Gap between bands 1 and 2 of a Dirac cone in a hexagonal superlattice with plane group p3

In the infinite plane, H = σ·p + U + mσz with p = −i∇ and

U = 0.2 C₁ + 0.2 C₂ − 0.1 C₃ + 0.05 C₄
m = 0.2
C₁ = cos x + cos y + cos(x − y)
C₂ = sin x − sin y − sin(x − y)
C₃ = cos(2x − y) + cos(x − 2y) + cos(x + y)
C₄ = sin(2x − y) − sin(x − 2y) − sin(x + y)

The coordinates are the phases of the reciprocal basis vectors b₁ and b₂, the second anticlockwise of the first, and energies are in units of ħ|b₁| times the cone's velocity. Reciprocal vectors G = (h, j) have integer entries, and |G|² = h² + hj + j². Number the bands in order as …, −1, 1, …, continuing from the bare cones. Bound Δ = min E₂(k) − max E₁(k).

Bounds, including those on ‖W‖ and |k| below, are rounded outwards (lower ones down, upper ones up). Percentages and bounds on Δ come from the printed numbers.

Subdivision bounds the two entries of W = U + mσz: −0.92 ≤ 0.2 + 0.2 C₁ + 0.2 C₂ − 0.1 C₃ + 0.05 C₄ ≤ 0.65 and −1.32 ≤ −0.2 + 0.2 C₁ + 0.2 C₂ − 0.1 C₃ + 0.05 C₄ ≤ 0.25. So ‖W‖ ≤ 1.32.

H has no lowest level, so a truncated matrix A gives no bound by itself. In the window |E| < 0.84, and for |k| ≤ 0.578, an omitted wave keeps a margin d = |G| − 0.578 − 1.32 − 0.84. If every d is positive, the omitted block of H − E has an inverse between ±1/d, even while W is being switched on. So by the Schur complement, with N states kept, bands 1 and 2 lie between levels N/2 + 1 and N/2 + 2 of A − R and the same levels of A + R, where R = Σ W|p⟩⟨p|W/d over the omitted states. A bound counts only if it falls inside the window. Where a coarse search puts the edges:

states | least d | E₁ at K, in A | certified | E₂ at K, in A | certified
14 | (√3 − 0.578) − 2.16 ≈ −1.01 | 0.4521 | no bound | 0.5679 | no bound
38 | (√7 − 0.578) − 2.16 ≈ −0.09 | 0.3819 | no bound | 0.4950 | no bound
86 | (√13 − 0.578) − 2.16 ≈ 0.87 | 0.3685 | [0.3667, 0.3701] | 0.4820 | [0.4801, 0.4835]
170 | (√25 − 0.578) − 2.16 ≈ 2.26 | 0.36794 | [0.36794, 0.36795] | 0.48134 | [0.48133, 0.48135]

In A, E₁ is too high with 14, 38 or 86 states, and E₂ is too high with 14, 38 or 86 states. The lattice's symmetries, with the spin turned to match, leave 1/3 of the zone, a polygon with corners Γ = (0, 0), M′ = (1/2, −1/2), M = (0, 1/2), K′ = (2/3, −1/3) and K = (1/3, 1/3).

k | bare cones | E₁ | E₂
Γ | 0, 1.00 | [0.117, 0.118] | [0.722, 0.723]
M′ | 0.50, 0.50 | [0.338, 0.339] | [0.486, 0.487]
K | 0.58, 0.58 | [0.367, 0.368] | [0.481, 0.482]
K′ | 0.58, 0.58 | [0.342, 0.343] | [0.525, 0.526]

A is affine in k. On a triangle, the top Ritz value of A + R in the centre's states up to band 1 is convex, and so greatest at a corner. Six triangles give E₁ ≤ 0.440:

corners | top Ritz value there
Γ, M, K | 0.146, 0.384, 0.440
Γ, (1/3, −1/6), (1/6, 1/6) | 0.121, 0.252, 0.254
Γ, M′, K′ | 0.153, 0.379, 0.421
(1/6, 1/6), (1/3, −1/6), K | 0.251, 0.258, 0.440
(1/3, −1/6), (1/2, 0), K | 0.274, 0.359, 0.423
(1/3, −1/6), K′, (1/2, 0) | 0.277, 0.377, 0.359

For E₂, add to A − R a large multiple of the projector on the centre's states up to band 1. By its rank, the least eigenvalue is still at most the level that bounds E₂. That is concave, and so least at a corner. Six triangles give E₂ ≥ 0.418:

corners | least eigenvalue there
Γ, M, K | 0.668, 0.440, 0.418
Γ, (1/3, −1/6), (1/6, 1/6) | 0.714, 0.567, 0.560
Γ, M′, K′ | 0.656, 0.444, 0.453
(1/6, 1/6), (1/3, −1/6), K | 0.566, 0.550, 0.418
(1/3, −1/6), (1/2, 0), K | 0.539, 0.466, 0.428
(1/3, −1/6), K′, (1/2, 0) | 0.545, 0.496, 0.459

Conversely, E₁ ≥ 0.367941 at K and E₂ ≤ 0.481342 there too, so Δ ≤ 0.113401. The slack is the distance to that, as a share of its size. Now bisect the worst cell repeatedly, each half keeping its parent's bound if that is better.

triangles | max E₁ ≤ | min E₂ ≥ | Δ ≥ | slack | time
6 + 6 | 0.440 | 0.418 | −0.022 | 119% | 0.6 s
24 + 24 | 0.380 | 0.459 | 0.079 | 30% | 2.8 s
100 + 100 | 0.36795 | 0.48096 | 0.11301 | 0.34% | 13 s
100 + 400 | 0.367949 | 0.481333 | 0.113384 | 0.015% | 31 s

So 0.113384 ≤ Δ ≤ 0.113401. Discarding the cells whose bounds rule them out puts the maximum within 0.0046 of K and the minimum within 0.17 of K, up to symmetry.